Choosing moments to bound the energy of a seven-site cluster with 10 bonds in the Hubbard model

The seven sites have one orbital each, and the 10 bonds are 1–2–3–4, 1–3, 1–4, 2–4, 2–6, 2–7, 3–5 and 3–6. The Hamiltonian is H = −t Σ hᵢⱼ + U Σ nᵢ↑nᵢ↓, where hᵢⱼ = Σσ (c†ᵢσ cⱼσ + h.c.) hops along a bond. Here t = −1 and U = 8, so energies are in units of |t|.

E₀ is the lowest energy of this finite lattice model with five electrons. Which of 10 families of constraints raise a lower bound on it most cheaply?

Bounds are rounded outwards (lower ones down, upper ones up). Unless stated otherwise, gaps and percentages come from the printed numbers.

The one-electron levels are −1.925, −1.618, −1, 0, 0.448, 0.618 and 3.477, so five free electrons leave an open shell, with one in the orbital at −1, at a total of −8.09. With the interaction, the best determinant found, with Sᶻ = 3/2, gives E₀ ≤ −4.265, and a Lanczos vector of spin 1/2 over 735 determinants gives E₀ ≤ −5.081. Their difference, 0.816, serves as the correlation energy.

A ground state chosen with total Sᶻ = ½ makes the matrix ⟨A†B⟩ positive semidefinite for A, B in any list of operators, and has ⟨A†(Σnᵢ − 5)⟩ = ⟨A†(Sᶻ − ½)⟩ = 0, so the least ⟨H⟩ under these conditions is a lower bound. The first list has 1, cᵢσ, nᵢ, nᵢ↑nᵢ↓, cᵢ↑cᵢ↓, the spins Sᵢ and their adjoints. Operators that lead to an impossible sector are set to annihilate the state. Averaging over the four permutations of the sites that preserve H leaves 133 unknown moments, and the bound is −7.998. No state has the optimal moments found. They make site 2 empty, single and double with probabilities p₀ = 0.000, p₁ = 1.000 and p₂ = 0.000, for which Cauchy–Schwarz limits √(⟨h₁₂⟩² + ⟨h₂₃⟩² + ⟨h₂₄⟩² + ⟨h₂₆⟩² + ⟨h₂₇⟩²) to √(8p₁)(√p₀ + √p₂) = 0.00, yet they have √(0.573² + 0.450² + 0.573² + 0.910² + 1.429²) = 1.93.

At site 1 the equations of motion are
  [c₁↑, H] = c₂↑ + c₃↑ + c₄↑ + 8n₁↓c₁↑,
  [n₁↓c₁↑, H] = 8n₁↓c₁↑ + (n₁↓c₂↑ − S⁻₁c₂↓ + c†₂↓c₁↑c₁↓) + (n₁↓c₃↑ − S⁻₁c₃↓ + c†₃↓c₁↑c₁↓) + (n₁↓c₄↑ − S⁻₁c₄↓ + c†₄↓c₁↑c₁↓).
They suggest some of these 10 candidates, each taken together with adjoints, spin-rotated images and i ↔ j:
- Hubbard operators: nᵢ↓cᵢ↑ on the 7 sites
- spin-flip hops: c†ᵢ↑cⱼ↓ on the 10 bonds
- singlet pairs: cᵢ↑cⱼ↓ − cᵢ↓cⱼ↑ on the 10 bonds
- spin-dressed electrons: Sᶻᵢcⱼ↑ + S⁻ᵢcⱼ↓ on the 10 bonds
- charge-dressed electrons: nᵢcⱼ↑ on the 10 bonds
- electron triples: cᵢ↑cᵢ↓cⱼ↑ on the 10 bonds
- distant spin dressings: Sᶻᵢcₖ↑ + S⁻ᵢcₖ↓ on the 10 pairs i, k two bonds apart
- two-site density matrices: ρ ⪰ 0 on the 10 bonds
- three-site density matrices: ρ ⪰ 0 on the 17 connected triples
- stationarity conditions: ⟨[H, A†B]⟩ = 0, true of any eigenstate, for A and B of the form cᵢ↑ or nᵢ↓cᵢ↑

Each round tries every candidate left. The table gives the share of the remaining gap that it closes, and in brackets the moments that it adds. Of those that close at least 2% and a third of the round's largest share, the best per added moment is kept. A row ends when its family is kept. We stop after six rounds. Figures for sets whose bounds aren't printed use unrounded values.

candidate | round 1 | round 2 | round 3 | round 4 | round 5 | round 6
Hubbard operators | 68% (54) | 62% (28)
spin-flip hops | 11% (180) | 10% (164) | 1% (164) | 0.4% (127) | <0.1% (107) | 0.2% (79)
singlet pairs | 23% (45) | 5% (37) | 0% (37) | 0% (37) | 0% (37) | 0% (27)
spin-dressed electrons | 0% (213) | 17% (187) | 65% (244)
charge-dressed electrons | 24% (193) | 16% (167) | 31% (215) | 25% (300) | 26% (408)
electron triples | 0% (185) | 0.1% (165) | 0% (165) | 0.3% (145) | 0.2% (145) | 0.4% (125)
distant spin dressings | 0% (207) | 1% (207) | 16% (241) | 36% (416)
two-site density matrices | 49% (26)
three-site density matrices | 77% (998) | 54% (972) | 41% (948) | 31% (782) | 17% (726) | 17% (599)
stationarity conditions | 0% (62) | 1% (56) | 12% (46) | 3% (46) | 1% (46) | 1% (43)

round | added | moments | largest block | seconds for the kept set | E₀ ≥ | gap/correlation energy
1 | two-site density matrices | 159 | 11 | 0.1 | −6.568 | 182%
2 | Hubbard operators | 187 | 11 | 0.1 | −5.650 | 70%
3 | spin-dressed electrons | 431 | 16 | 0.5 | −5.280 | 24%
4 | distant spin dressings | 847 | 24 | 1.0 | −5.209 | 16%
5 | charge-dressed electrons | 1255 | 32 | 3.9 | −5.176 | 12%
6 | three-site density matrices | 1854 | 32 | 6.7 | −5.160 | 9.7%

The spin-dressed electrons work together with the two-site density matrices: they raise the bound by under 0.001 in round 1, but by 0.251 in round 2. Once the two-site density matrices are in, the gain from singlet pairs falls from 0.660 to 0.076. Leaving one family out of the final set multiplies its gap by 1.00 (two-site density matrices), 3.6 (Hubbard operators), 2.7 (spin-dressed electrons), 1.33 (distant spin dressings), 1.35 (charge-dressed electrons) and 1.20 (three-site density matrices).

Here are some uncertified moments of the optima found, beside the symmetry-averaged trial state's. Spin correlations are left out where the energy needn't fix them yet.

moment | round 1 | round 2 | round 6 | trial state
⟨n₁⟩ | 0.862 | 0.705 | 0.717 | 0.721
⟨n₂⟩ | 0.782 | 0.742 | 0.735 | 0.741
⟨n₅⟩ | 0.524 | 0.732 | 0.722 | 0.720
⟨n₆⟩ | 0.664 | 0.642 | 0.652 | 0.638
⟨n₁↑n₁↓⟩ | 0.003 | 0.002 | 0.004 | 0.004
⟨n₂↑n₂↓⟩ | 0.017 | 0.014 | 0.033 | 0.037
⟨n₅↑n₅↓⟩ | 0.005 | 0.008 | 0.009 | 0.009
⟨n₆↑n₆↓⟩ | 0.008 | 0.008 | 0.009 | 0.009
⟨h₁₂⟩ | −0.649 | −0.475 | −0.458 | −0.451
⟨h₁₄⟩ | −0.465 | −0.582 | −0.569 | −0.559
⟨h₂₃⟩ | −0.215 | −0.324 | −0.248 | −0.260
⟨h₂₆⟩ | −0.933 | −0.742 | −0.702 | −0.689
⟨h₂₇⟩ | −0.950 | −0.903 | −0.952 | −0.975
⟨S₁·S₂⟩ | – | – | −0.005 | 0.001
⟨S₁·S₄⟩ | – | – | 0.100 | 0.107
⟨S₂·S₃⟩ | – | – | 0.008 | 0.018
⟨S₂·S₆⟩ | – | – | −0.102 | −0.101

The mean occupations per one-electron orbital, each rounded on its own, are:

level | round 1 | round 2 | round 6 | trial state
−1.925 | 1.820 | 1.594 | 1.596 | 1.613
−1.618 | 1.597 | 1.364 | 1.491 | 1.512
−1.000 | 1.094 | 0.996 | 1.002 | 1.000
0.000 | 0.354 | 0.841 | 0.278 | 0.191
0.448 | 0.044 | 0.111 | 0.232 | 0.255
0.618 | 0.067 | 0.071 | 0.337 | 0.352
3.477 | 0.023 | 0.023 | 0.063 | 0.077

With the multipliers checked in interval arithmetic, the families kept give −5.160 ≤ E₀ ≤ −5.081. For other values of U, here is the bracket with the first list and Hubbard operators, and the share of it that one more family closes.

U | −8 | −2 | 1 | 2 | 4 | 16
E₀ ≤ | −20.320 | −10.366 | −7.258 | −6.627 | −5.813 | −4.619
E₀ ≥ | −21.189 | −10.576 | −7.300 | −6.768 | −6.241 | −5.895
spin-flip hops | 1% | 19% | 0% | 0% | 0% | 0%
singlet pairs | 0% | 0% | 0% | 0% | 0% | 0%
spin-dressed electrons | 25% | 58% | 69% | 67% | 71% | 73%
charge-dressed electrons | 42% | 72% | 60% | 52% | 52% | 50%
electron triples | 0% | 0% | 0% | 0% | 0% | 0%
distant spin dressings | 1% | 6% | 21% | 17% | 11% | 10%
two-site density matrices | 30% | 41% | 42% | 40% | 40% | 38%
three-site density matrices | 64% | 71% | 59% | 57% | 61% | 61%
stationarity conditions | 2% | 6% | 3% | 6% | 9% | 8%